Rotating before bounding: the Majorana–Hubbard model on a graph of six sites and six bonds

The γᵢ are Hermitian, with γᵢγⱼ + γⱼγᵢ = 2δᵢⱼ, and act on 8 states, of both fermion parities. A string is a Hermitian product such as iγ₁γ₂, and squares to 1. Enclose the lowest eigenvalue E₀ of
  (a) H = iγ₁γ₂ + iγ₂γ₃ + iγ₂γ₄ + iγ₂γ₅ + iγ₄γ₆ + iγ₅γ₆ + 2γ₂γ₄γ₅γ₆
  (b) H = iγ₁γ₂ + iγ₂γ₃ + iγ₂γ₄ + iγ₂γ₅ + 2iγ₄γ₆ + 2iγ₅γ₆ − γ₂γ₄γ₅γ₆
  (c) H = 2iγ₁γ₂ + 2iγ₂γ₃ − iγ₂γ₄ − iγ₂γ₅ + 2iγ₄γ₆ + 2iγ₅γ₆ + 2γ₂γ₄γ₅γ₆

Bounds, including intermediate ones, are rounded outwards (lower ones down, upper ones up). Percentages come from the rounded numbers as printed.

(a) A sum Σ aP of mutually anticommuting strings squares to Σ a², so it is at least −√(Σ a²). Splitting the terms into such groups,
  iγ₁γ₂ + iγ₂γ₃ + 2γ₂γ₄γ₅γ₆ ≥ −√(1 + 1 + 4) = −√6
  iγ₂γ₄ + iγ₂γ₅ ≥ −√(1 + 1) = −√2
  iγ₄γ₆ + iγ₅γ₆ ≥ −√(1 + 1) = −√2
and E₀ ≥ −2√2 − √6 ≥ −5.2780.

A unitary U = exp(iθG/2) keeps the spectrum but changes this bound, so G and θ can be chosen to improve it. A string P that anticommutes with G becomes U†PU = cP + i·sPG, where c = cos θ and s = sin θ. G = iγ₄γ₅ with c = 0.6, s = −0.8 sends
  iγ₂γ₄ → (3i/5)γ₂γ₄ + (4i/5)γ₂γ₅, iγ₂γ₅ → (3i/5)γ₂γ₅ − (4i/5)γ₂γ₄, iγ₄γ₆ → (3i/5)γ₄γ₆ + (4i/5)γ₅γ₆, iγ₅γ₆ → (3i/5)γ₅γ₆ − (4i/5)γ₄γ₆
and gives H′ = iγ₁γ₂ + iγ₂γ₃ − (i/5)γ₂γ₄ + (7i/5)γ₂γ₅ − (i/5)γ₄γ₆ + (7i/5)γ₅γ₆ + 2γ₂γ₄γ₅γ₆.

Grouping again,
  iγ₁γ₂ + iγ₂γ₃ + 2γ₂γ₄γ₅γ₆ ≥ −2.45
  −(i/5)γ₂γ₄ − (i/5)γ₄γ₆ ≥ −0.283
  (7i/5)γ₂γ₅ + (7i/5)γ₅γ₆ ≥ −1.98
so E₀ ≥ −4.713.

For an upper bound, use the original H and start from the uniform mixture with iγ₂γ₄ = iγ₅γ₆ = −1. Apply U in turn for
  G = γ₃γ₄γ₅γ₆, c₁ = 24/25, s₁ = −7/25
  G = γ₁γ₄γ₅γ₆, c₂ = 24/25, s₂ = 7/25
Only products of the fixed strings have nonzero means in the starting state, so ⟨iγ₁γ₂⟩ = −c₁s₂ = −168/625, ⟨iγ₂γ₃⟩ = s₁ = −7/25, ⟨iγ₂γ₄⟩ = ⟨γ₂γ₄γ₅γ₆⟩ = −c₁c₂ = −576/625, ⟨iγ₂γ₅⟩ = ⟨iγ₄γ₆⟩ = 0, ⟨iγ₅γ₆⟩ = −1. This gives ⟨H⟩ = −168/625 − 7/25 − 576/625 − 1 + 2·(−576/625) = −4.3136.

Hence −4.713 ≤ E₀ ≤ −4.3136, a gap of 9.3% of the trial energy's depth below the spectrum's mean (at 0). Numerically (uncertified) E₀ ≈ −4.3525, so the lower bound has 90% of the slack.

(b) Grouping the terms,
  iγ₁γ₂ + iγ₂γ₃ + iγ₂γ₄ + iγ₂γ₅ ≥ −√(1 + 1 + 1 + 1) = −2
  2iγ₄γ₆ + 2iγ₅γ₆ ≥ −√(4 + 4) = −2√2
  −γ₂γ₄γ₅γ₆ ≥ −1
and E₀ ≥ −3 − 2√2 ≥ −5.8285.

G = iγ₄γ₅ with c = 0.6, s = −0.8 sends
  iγ₂γ₄ → (3i/5)γ₂γ₄ + (4i/5)γ₂γ₅, iγ₂γ₅ → (3i/5)γ₂γ₅ − (4i/5)γ₂γ₄, 2iγ₄γ₆ → (6i/5)γ₄γ₆ + (8i/5)γ₅γ₆, 2iγ₅γ₆ → (6i/5)γ₅γ₆ − (8i/5)γ₄γ₆
and gives H′ = iγ₁γ₂ + iγ₂γ₃ − (i/5)γ₂γ₄ + (7i/5)γ₂γ₅ − (2i/5)γ₄γ₆ + (14i/5)γ₅γ₆ − γ₂γ₄γ₅γ₆.

Grouping again,
  iγ₁γ₂ + iγ₂γ₃ − γ₂γ₄γ₅γ₆ ≥ −1.733
  −(i/5)γ₂γ₄ − (2i/5)γ₄γ₆ ≥ −0.448
  (7i/5)γ₂γ₅ + (14i/5)γ₅γ₆ ≥ −3.131
so E₀ ≥ −5.312.

For an upper bound, use the original H and start from the uniform mixture with iγ₁γ₂ = iγ₄γ₆ = −1. Apply U in turn for
  G = iγ₁γ₅, c₁ = 3/5, s₁ = −4/5
  G = iγ₄γ₅, c₂ = 12/13, s₂ = 5/13
  G = iγ₁γ₃, c₃ = 21/29, s₃ = −20/29
  G = iγ₁γ₄, c₄ = 40/41, s₄ = −9/41
Then ⟨iγ₁γ₂⟩ = −c₁c₃c₄ − s₁s₂s₄ = −7596/15457, ⟨iγ₂γ₃⟩ = c₁s₃ = −12/29, ⟨iγ₂γ₄⟩ = −s₁s₂c₄ + c₁c₃s₄ = 15829/77285, ⟨iγ₂γ₅⟩ = s₁c₂ = −48/65, ⟨iγ₄γ₆⟩ = −c₂c₄ = −480/533, ⟨iγ₅γ₆⟩ = −s₂ = −5/13, ⟨γ₂γ₄γ₅γ₆⟩ = −s₁c₄ + c₁s₂c₃s₄ = 11497/15457. This gives ⟨H⟩ = −7596/15457 − 12/29 + 15829/77285 − 48/65 + 2·(−480/533) + 2·(−5/13) − 11497/15457 ≤ −4.7530.

Hence −5.312 ≤ E₀ ≤ −4.7530, a gap of 12% of the trial energy's depth below the spectrum's mean (at 0). Numerically E₀ ≈ −4.8164, so the lower bound has 89% of the slack.

(c) Grouping the terms,
  2iγ₁γ₂ + 2iγ₂γ₃ + 2γ₂γ₄γ₅γ₆ ≥ −√(4 + 4 + 4) = −2√3
  −iγ₂γ₄ − iγ₂γ₅ ≥ −√(1 + 1) = −√2
  2iγ₄γ₆ + 2iγ₅γ₆ ≥ −√(4 + 4) = −2√2
and E₀ ≥ −3√2 − 2√3 ≥ −7.7068.

G = iγ₄γ₅ with c = 0.6, s = −0.8 sends
  −iγ₂γ₄ → −(3i/5)γ₂γ₄ − (4i/5)γ₂γ₅, −iγ₂γ₅ → −(3i/5)γ₂γ₅ + (4i/5)γ₂γ₄, 2iγ₄γ₆ → (6i/5)γ₄γ₆ + (8i/5)γ₅γ₆, 2iγ₅γ₆ → (6i/5)γ₅γ₆ − (8i/5)γ₄γ₆
and gives H′ = 2iγ₁γ₂ + 2iγ₂γ₃ + (i/5)γ₂γ₄ − (7i/5)γ₂γ₅ − (2i/5)γ₄γ₆ + (14i/5)γ₅γ₆ + 2γ₂γ₄γ₅γ₆.

Grouping again,
  2iγ₁γ₂ + 2iγ₂γ₃ + 2γ₂γ₄γ₅γ₆ ≥ −3.465
  (i/5)γ₂γ₄ − (2i/5)γ₄γ₆ ≥ −0.448
  −(7i/5)γ₂γ₅ + (14i/5)γ₅γ₆ ≥ −3.131
so E₀ ≥ −7.044.

For an upper bound, use the original H and start from the uniform mixture with iγ₂γ₅ = 1, iγ₄γ₆ = −1. Apply U in turn for
  G = γ₃γ₄γ₅γ₆, c₁ = 4/5, s₁ = −3/5
  G = γ₁γ₄γ₅γ₆, c₂ = 4/5, s₂ = 3/5
  G = iγ₄γ₅, c₃ = 15/17, s₃ = 8/17
Then ⟨iγ₁γ₂⟩ = −c₁s₂ = −12/25, ⟨iγ₂γ₃⟩ = s₁ = −3/5, ⟨iγ₂γ₄⟩ = −c₁c₂s₃ = −128/425, ⟨iγ₂γ₅⟩ = c₁c₂c₃ = 48/85, ⟨iγ₄γ₆⟩ = −c₃ = −15/17, ⟨iγ₅γ₆⟩ = −s₃ = −8/17, ⟨γ₂γ₄γ₅γ₆⟩ = −c₁c₂ = −16/25. This gives ⟨H⟩ = 2·(−12/25) + 2·(−3/5) + 128/425 − 48/85 + 2·(−15/17) + 2·(−8/17) + 2·(−16/25) = −2724/425 ≤ −6.4094.

Hence −7.044 ≤ E₀ ≤ −6.4094, a gap of 9.9% of the trial energy's depth below the spectrum's mean (at 0). Numerically E₀ ≈ −6.5112, so the lower bound has 84% of the slack.